Gap of a valence-bond solid of spin 3

An infinite chain repeats the sites A, B, of spins 3, 3. H = Σhᵢ has 3P(6) on AB and P(2) + P(3) + 2P(4) + 3P(5) + P(6) on BA, where P(J) projects two neighbours on total spin J. Bound the bulk gap Δ.

All bounds are rounded outwards (lower ones down, upper ones up). The percentage width comes from the printed bounds, as does the percentage after “at least”, which is rounded down.

The ground state Ω has n = 1, 5 spin-½ singlets on AB, BA, which caps J at 5, 1, and is unique by the AKLT argument. With x = Sᵢ·Sᵢ₊₁:
AB: J = 0, 1, 2, 3, 4, 5, 6 has x = −12, −11, −9, −6, −2, 3, 9, so h = (x + 12)(x + 11)(x + 9)(x + 6)(x + 2)(x − 3)/2494800
BA: J = 0, 1, 2, 3, 4, 5, 6 has x = −12, −11, −9, −6, −2, 3, 9, so h = (x + 12)(x + 11)(197x⁴ − 872x³ − 10659x² + 2322x + 203472)/7484400

Upper bounds. The single mode ΣuᵢSᵢᶻΩ is orthogonal to Ω. Sᵢᶻ raises a bond's total spin J by at most 1, so the bond costs K|uᵢ − uᵢ₊₁|², with K the product of the top J's probability, the mean squared matrix element and the first penalty. Correlations are ⟨SᵢᶻSⱼᶻ⟩ = (Sᵢ+1)(Sⱼ+1)/3 times −n/(n+2) for each bond between.
bond | J: probability | squared element | K | −n/(n+2)
AB | 0: 1/21, 1: 20/147, 2: 10/49, 3: 5/21, 4: 11/49, 5: 22/147 | 5 → 6: 13/22 | 13/49 | −1/3
BA | 0: 3/7, 1: 4/7 | 1 → 2: 5/2 | 10/7 | −5/7
For uᵢ = (−1)ⁱ a cell has energy 332/49 and squared norm 88/3, so Δ ≤ 249/1078. Optimizing a plane wave that alters Ω's matrix-product tensors on 1, 2 sites (16, 184 parameters, 0.09 s) gives Δ ≤ 0.227, 0.171 at a phase per cell of 0. On 1 site, waves with Sᶻ = 0, 1, 2 give 0.227, 0.227, 0.769.

On three sites the penalized spins of the two bonds overlap by 6j symbols. The lowest sectors of h₁ + h₂ with several states in which both bonds can be penalized:
sites | total spin | bond spins | overlaps | least nonzero level
ABA | 3 | 6 × 2,3,4,5,6 | [[5√65/84,√91/42,3√13/154,√143/924,1/924]] | 0.6385
ABA | 4 | 6 × 2,3,4,5,6 | [[√65/12,√1001/66,√195/66,√55/132,1/132]] | (E − 1)²(5808E⁴ − 52272E³ + 154837E² − 160427E + 28314) = 0, E = 0.2197
ABA | 5 | 6 × 2,3,4,5,6 | [[√1430/66,√2002/66,3√10/22,√110/66,1/33]] | 1
ABA | 6 | 6 × 3,4,5,6 | [[√462/33,3√6/11,2√33/33,1/11]] | 1
ABA | 7 | 6 × 4,5,6 | [[2√17/11,√187/22,5/22]] | 242E³ − 2178E² + 5323E − 3462 = 0, E = 1.046
ABA | 8 | 6 × 5,6 | [[√3/2,1/2]] | 2E² − 14E + 15 = 0, E = (7 − √19)/2
BAB has the same least levels as ABA.
Over all sectors, listed or not, the nonzero levels are at least 0.2197 on ABA and BAB. As H² ≥ Σ(hᵢ + hᵢ₊₁)² − Σhᵢ², and h² is at most its largest weight times h, H² ≥ γH holds with γ, set by AB, equal to 0.2197 + 0.2197 − 3, which is not positive.

Lower bounds. Let εₘ be the least nonzero level of m consecutive terms with open ends. Terms more than 1 apart commute, so their products are ≥ 0, and ‖h‖ ≤ 3. Squaring the block and adding its translates, as Knabe did, then gives Δ ≥ (mεₘ − 3)/(m − 1), which no length below makes positive. More flexibly, a semidefinite program makes Σᵢⱼhᵢhⱼ/(m − |i − j|) − γΣhᵢ/m + Y⊗1 − 1⊗Y ≥ 0 on the block, where Y acts on the excited states of m − 1 terms, within each total spin. Over all translates Y cancels and only distant products are missing, so H² ≥ γH and Δ ≥ γ.
m | largest matrix | εₘ ≥ | its total spin and sites | unknowns in Y | γ | seconds
2 | 7 | 0.2197 | 4, ABA | 6 | fails (≈ −1.2) | 0.06
3 | 33 | 0.1856 | 3, ABAB | 188 | fails (≈ −0.012) | 0.3
4 | 189 | 0.1934 | 4, ABABA | 5778 | 0.143 | 47

What mattered at m = 4. Each version of that inequality is limited by a worst block state (uncertified), whose products at distance 0, 1, … add up to about the best γ, in units of its energy. With Y = 0 it has 14, 36, 36, 14% of its energy on successive terms (averaged over degenerate states), whereas Y forces equal shares, on average over where the block starts.
version | % of its energy in the leading parts of h | products by distance | γ
Y = 0 | BA(2): 56, AB(6): 29, BA(3): 14, BA(4): 1, the rest: <1 | 1.591, −1.984, 0.225, 0.006 | none
no products beyond distance 1 | BA(2): 50, AB(6): 29, BA(3): 18, BA(4): 3, the rest: <1 | 1.619, −1.965 | none
full | BA(2): 62, AB(6): 27, BA(3): 10, BA(4): 1, the rest: <1 | 1.548, −1.670, 0.257, 0.009 | 0.143

So 0.143 ≤ Δ ≤ 0.171, a width of 16% of the upper bound. The bound from the best explicit u above is too high by at least 35%.